Casimir bounds for Cu₆Ni₅ as an 11-site fragment of the face-centred cubic lattice

Sites 1, 2, 6, 10, 11 are Ni²⁺ (s = 1); sites 3, 4, 5, 7, 8, 9 are Cu²⁺ (s = 1/2). H = Σ J Sᵢ·Sⱼ over 22 bonds (model values, cm⁻¹):
J = 60 on 1–4, 1–7, 2–5, 2–8, 3–10, 4–6, 4–10, 5–6, 5–10, 6–7, 6–8, 7–11, 8–11, 9–11
J = 30 on 3–4, 3–5, 7–9, 8–9
J = −4 on 1–6, 2–6, 6–10, 6–11
Bound E₀, the lowest of its 15,552 energies, by splitting H into solvable pieces.

Bounds, including those in the coupled state's steps, are rounded outwards (lower ones down, upper ones up). Gaps, the slack and its shares come from the printed numbers.

If H is a sum of pieces, E₀ is at least the sum of their lowest eigenvalues. S(A) sums the spins on the sites A, so S(A)² = Σ s(s+1) + 2Σ Sᵢ·Sⱼ. Two such spins of sizes a and b, coupled to c (written a ⊗ b → c), have S(A)·S(B) = [c(c+1) − a(a+1) − b(b+1)]/2. Images are under the 4 symmetries generated by (1 2)(4 5)(7 8) and (3 9)(4 7)(5 8)(10 11).

Minimizing each bond, E₀ ≥ −14×60×(1/2)×(1 + 1) − 4×4×1×1 − 4×30×(1/2)×(1/2 + 1) = −946. That would need S₄·S(1,3,6,10) = −3×1 − 0.75 = −3.75, below its minimum −2.25.

A star is a site with some of its neighbours. A linear program shares the couplings among stars:
  60 S₄·S(1,6,10) ≥ −60×(1/2)×(3 + 1) = −120; likewise S₅·S(2,6,10), S₇·S(1,6,11) and S₈·S(2,6,11)
  30 S₃·S(4,10) ≥ −30×(1/2)×(3/2 + 1) = −37.5; likewise S₃·S(5,10), S₉·S(7,11) and S₉·S(8,11)
  −4 S₁·S₆ ≥ −4×1×1 = −4; likewise S₂·S₆
  −4 S₆·S₁₀ ≥ −4×1×1 = −4; likewise S₆·S₁₁
Pairs in several pieces get their full J: 2×30 = 60 on 3–10 (and pairs equivalent by symmetry). So E₀ ≥ −4×120 − 4×37.5 − 2×4 − 2×4 = −646. Triangles such as S(1,4,6)² gain nothing. Bicliques such as S(3,6)·S(4,5,10) gain nothing.

S(A)², S(B)² and S(A)·S(B) commute, so mixed pieces are solvable too, bonded or not:
  30 S₄·S(1,3,6,10) + 3 S(1,3,6,10)² is least at 1/2 ⊗ 5/2 → 2: 30×(−1.75) + 3×8.75 = −26.25 [4 images]
  −6 S(1,6)·S(3,10) − 4 S(1,6)² + 12 S(3,10)² is least at 2 ⊗ 1/2 → 5/2: −6×1 − 4×6 + 12×0.75 = −21 [4 images]
  30 S₄·S(1,6,10) ≥ −30×(1/2)×(3 + 1) = −60; likewise S₅·S(2,6,10), S₇·S(1,6,11) and S₈·S(2,6,11)
  −4 S₆·S₁₀ ≥ −4×1×1 = −4; likewise S₆·S₁₁
Pairs in several pieces get their full J: 6 − 6 = 0 on 1–3, 1–10; 2×30 = 60 on 1–4, 4–6, 4–10; 2×6 − 2×8 = −4 on 1–6; 2×6 − 2×6 = 0 on 3–6; 2×24 + 2×6 = 60 on 3–10; 2×6 − 4 − 2×6 = −4 on 6–10 (and pairs equivalent by symmetry). Subtract the squares' s(s+1) terms, 60×0.75 + 52×2 = 149. So E₀ ≥ −4×26.25 − 4×21 − 4×60 − 2×4 − 149 = −586.

Any state's mean energy bounds E₀ from above. A collinear state with 3, 4, 5, 7, 8, 9 down frustrates 3–4, 3–5, 7–9, 8–9 and gives −14×30 − 4×4 + 4×7.5 = −406. In a coupled state Sᵢ acts as gᵢS(A) (projection theorem), with g = 1 at first. Joining A to B adds the energy K times the product S(A)·S(B), where K = Σ J gᵢgⱼ over the bonds between them:
  Align S(2,6) to 2: g = 1/2, inner bonds −4×1 = −4.
  Align S(4,7) to 1: g = 1/2.
  S₃ with S₁₀, 1/2 ⊗ 1 → 1/2: product (0.75 − 0.75 − 2)/2 = −1, K = 60, energy −60; g scales by (0.75 − 1)/0.75 = −1/3 and 4/3.
  S₉ with S₁₁, 1/2 ⊗ 1 → 1/2: product (0.75 − 0.75 − 2)/2 = −1, K = 60, energy −60; g scales by (0.75 − 1)/0.75 = −1/3 and 4/3.
  S(2,6) with S(9,11), 2 ⊗ 1/2 → 5/2: product (8.75 − 6 − 0.75)/2 = 1, K = −4×(1/2)×(4/3) = −8/3, energy −8/3; g scales by (6 + 1)/8.75 = 4/5 and 1/5.
  S(2,6,9,11) with S₈, 5/2 ⊗ 1/2 → 2: product (6 − 8.75 − 0.75)/2 = −1.75, K = 2×60×(2/5) + 30×(−1/15) + 60×(4/15) = 62, energy −108.5; g scales by (8.75 − 1.75)/6 = 7/6 and −1/6.
  S(2,6,8,9,11) with S(3,10), 2 ⊗ 1/2 → 5/2: product (8.75 − 6 − 0.75)/2 = 1, K = −4×(7/15)×(4/3) = −112/45, energy −112/45; g scales by (6 + 1)/8.75 = 4/5 and 1/5.
  S(2,3,6,8,9,10,11) with S₅, 5/2 ⊗ 1/2 → 2: product (6 − 8.75 − 0.75)/2 = −1.75, K = 2×60×(28/75) + 30×(−1/15) + 60×(4/15) = 58.8, energy −102.9; g scales by (8.75 − 1.75)/6 = 7/6 and −1/6.
  S₁ with S(2,3,5,6,8,9,10,11), 1 ⊗ 2 → 3: product (12 − 2 − 6)/2 = 2, K = −4×(98/225) = −392/225, energy −784/225; g scales by (2 + 2)/12 = 1/3 and 2/3.
  S(1,2,3,5,6,8,9,10,11) with S(4,7), 3 ⊗ 1 → 2: product (6 − 12 − 2)/2 = −4, K = 2×60×(1/3)×(1/2) + 30×(−7/135)×(1/2) + 2×60×(196/675)×(1/2) + 30×(−98/2025)×(1/2) + 60×(28/135)×(1/2) + 60×(392/2025)×(1/2) = 6473/135, energy < −191.79.
So E₀ ≤ −4 − 2×60 − 8/3 − 108.5 − 112/45 − 102.9 − 784/225 − 191.79 = −535.83, with S = 2.

method | certified E₀ | relative gap to −561.35
22 bonds | ≥ −946.00 | 69%
+ 329 stars | ≥ −646.00 | 15%
+ 12 triangles | ≥ −646.00 | 15%
+ 20 bicliques | ≥ −646.00 | 15%
14 pieces as above | ≥ −586.00 | 4.4%
SDP, ⟨O†O⟩ ≥ 0 for O linear in the spins (20 moments, <0.1 s) | ≥ −970.79 | 73%
SDP, O quadratic (369 moments, 0.3 s) | ≥ −564.54 | 0.57%
collinear | ≤ −406.00 | 28%
coupled | ≤ −535.83 | 4.5%
diagonalization (blocks ≤ 730, 0.5 s) | −561.36 to −561.35 | 0

Uncertified ⟨Sᵢ·Sⱼ⟩, averaged over images, in the ground state (coupled state in brackets): −0.700 (−0.672) on 1–4, 0.940 (0.936) on 1–6, 0.184 (0.108) on 3–4, −0.968 (−1.000) on 3–10, −0.631 (−0.629) on 4–6, −0.558 (−0.434) on 4–10, 0.776 (0.644) on 6–10. The last split's slack, −561.35 + 586 = 24.65, divides among its pieces by how far their means in that state (from unrounded correlations) exceed their minima:
piece | mean | minimum | share with images
30 S₄·S(1,6,10) | −56.7 | −60 | 54%
−6 S(1,6)·S(3,10) − 4 S(1,6)² + 12 S(3,10)² | −19.18 | −21 | 30%
30 S₄·S(1,3,6,10) + 3 S(1,3,6,10)² | −25.67 | −26.25 | 9%
−4 S₆·S₁₀ | −3.10 | −4 | 7%

Diagonalization finds S = 2 for the ground state. It puts other total spins, led by 1, above −516.08, so at least 45.27 cm⁻¹ higher.